Moment bounds for a ligand-bridged chain of ions of spin 1, 1/2 and 1, with a hole

The cluster has seven orbitals and eight electrons, with model parameters in eV:
- ions A and C: orbitals d₁ and d₂ at ε = −4.8; U = 4, J = 0.6
- ligands L and M: orbital p at ε = 0; no interaction
- ion B: orbital d₁ at ε = −2; U = 4
Each atom has Σ εᵢnᵢ + U Σ nᵢ↑nᵢ↓, plus Kanamori's (U − 5J/2)nᵢnⱼ − 2J Sᵢ·Sⱼ + J(c†ᵢ↑c†ᵢ↓cⱼ↓cⱼ↑ + h.c.) for each pair of its orbitals. The hopping −t Σσ (c†ᵢσ cⱼσ + h.c.) has t = 0.6 for A(d₁)–L(p), B(d₁)–L(p), B(d₁)–M(p) and C(d₁)–M(p).

E(S) is this finite model's lowest energy with total spin S, measured from −16.8 eV, the rounded minimum without hopping. Do high-degree operators on single atoms or bilinears between atoms give the better lower bound?

Bounds are rounded outwards (lower ones down, upper ones up). Gaps and percentages come from the printed numbers, and those marked ≤ are rounded up.

Writing n(s) for n electrons with spin s, the interacting atoms have these lowest energies at and near their fillings:
- A and C: 1(1/2) at −4.8; 2(0) at −6.2; 2(1) at −7.4; 3(1/2) at −5.4
- B: 0(0) at 0; 1(1/2) at −2; 2(0) at 0

Without hopping, a lowest state has 2(1) on A, 1(1/2) on L, 1(1/2) on B, 2(0) on M and 2(1) on C, at −7.4 − 2 − 7.4. With it, numerical eigenvectors give E(0) ≤ −1.3299, E(1) ≤ −1.3187, E(2) ≤ −1.2916 and E(3) ≤ −0.4422. For certified lower bounds we minimize ⟨H⟩ over symmetric moments that make ⟨X†Y⟩ positive semidefinite for X and Y in one list for the whole cluster, in a state annihilated by Σnᵢ − 8, by the total Sᶻ − S and S⁺, and by operators that lead to an impossible sector. The list always has 1, c, c† and the bilinears within each atom.

One route adds the bilinears between atoms, which gives the D, Q and G conditions. The other makes each interacting atom's density matrix positive, and adds the spin-½ parts of its cubic operators c†cc and quintic ones c†c†ccc, with adjoints, in which just one orbital, a hopping one, appears an odd number of times. For example, with A's orbitals numbered in order, the commutator of c₁↑ with that atom's energy is −4.8c₁↑ + 4n₁↓c₁↑ + 2.2n₂↑c₁↑ + 2.8n₂↓c₁↑ − 0.6S⁻₂c₁↓ + 0.6c†₁↓c₂↓c₂↑. Spin dressing adds Sᶻc↑ + S⁻c↓, with an ion's spin and another atom's hopping electron.

constraints | moments for each S | seconds | E(0) ≥ | E(1) ≥ | E(2) ≥ | gap/|E(0)|
atomic density matrices | 53, 98, 98 | 0.2 | −2.863 | −2.717 | −2.376 | 115%
those + cubic | 85, 162, 162 | 0.3 | −1.672 | −1.654 | −1.410 | 26%
those + cubic + quintic | 131, 254, 254 | 0.4 | −1.665 | −1.649 | −1.407 | 25%
DQG | 156, 367, 367 | 1.2 | −1.3729 | −1.3464 | −1.2917 | 3.2%
DQG + atomic density matrices | 159, 372, 372 | 2.1 | −1.3728 | −1.3461 | −1.2917 | 3.2%
both routes | 219, 492, 492 | 2.6 | −1.3648 | −1.3444 | −1.2917 | 2.6%
both + spin dressing | 320, 709, 709 | 4.9 | −1.3474 | −1.3368 | −1.2917 | 1.3%

For the singlet, which hopping takes down to −1.33 eV, the atomic route leaves 7.8 times the gap that DQG does. The trial states put the triplet 11.2 meV above the singlet, but the best bracket on E(1) is 18.1 meV wide, so the table doesn't prove that order. These are some uncertified optimal moments for S = 0, each rounded on its own, where a hop is Σσ (c†c + h.c.).

mean of | first row | with cubic | DQG | last row | trial state, symmetrized
electrons in A(d₁) | 1.000 | 1.080 | 1.057 | 1.053 | 1.052
electrons in A(d₂) | 1.000 | 1.000 | 1.001 | 1.000 | 1.000
electrons in L(p) | 1.500 | 1.390 | 1.424 | 1.432 | 1.435
electrons in B(d₁) | 1.000 | 1.060 | 1.035 | 1.029 | 1.025
spin squared on A | 2.000 | 1.849 | 1.869 | 1.878 | 1.889
spin squared on B | 0.750 | 0.607 | 0.587 | 0.582 | 0.578
hop A(d₁)–L(p) | 1.298 | 1.032 | 0.773 | 0.724 | 0.685
hop L(p)–B(d₁) | 1.088 | 1.044 | 1.064 | 1.086 | 1.105
spin product of A and B | −0.363 | −0.287 | −0.079 | −0.061 | −0.060

Scaling every hopping changes the comparison as follows.

S | factor | E(S) ≤ | with cubic | gap | DQG | gap
0 | 0.25 | −0.1104 | −0.1498 | 36% | −0.1139 | 3.2%
0 | 0.5 | −0.4060 | −0.541 | 33% | −0.4194 | 3.3%
0 | 2 | −3.8394 | −4.349 | 13% | −3.9171 | 2.0%
0 | 4 | −9.8634 | −10.263 | 4.1% | −9.9309 | 0.68%
1 | 0.25 | −0.1102 | −0.1496 | 36% | −0.1141 | 3.5%
1 | 0.5 | −0.4044 | −0.538 | 33% | −0.4161 | 2.9%
1 | 2 | −3.7927 | −4.311 | 14% | −3.8311 | 1.0%
1 | 4 | −9.8212 | −10.185 | 3.7% | −9.8413 | 0.20%
2 | 0.25 | −0.10967 | −0.1473 | 34% | −0.10968 | ≤0.01%
2 | 0.5 | −0.40118 | −0.4992 | 24% | −0.40120 | ≤0.01%
2 | 2 | −3.56177 | −3.672 | 3.1% | −3.56180 | ≤0.01%
2 | 4 | −8.63263 | −8.7150 | 0.95% | −8.63264 | ≤0.01%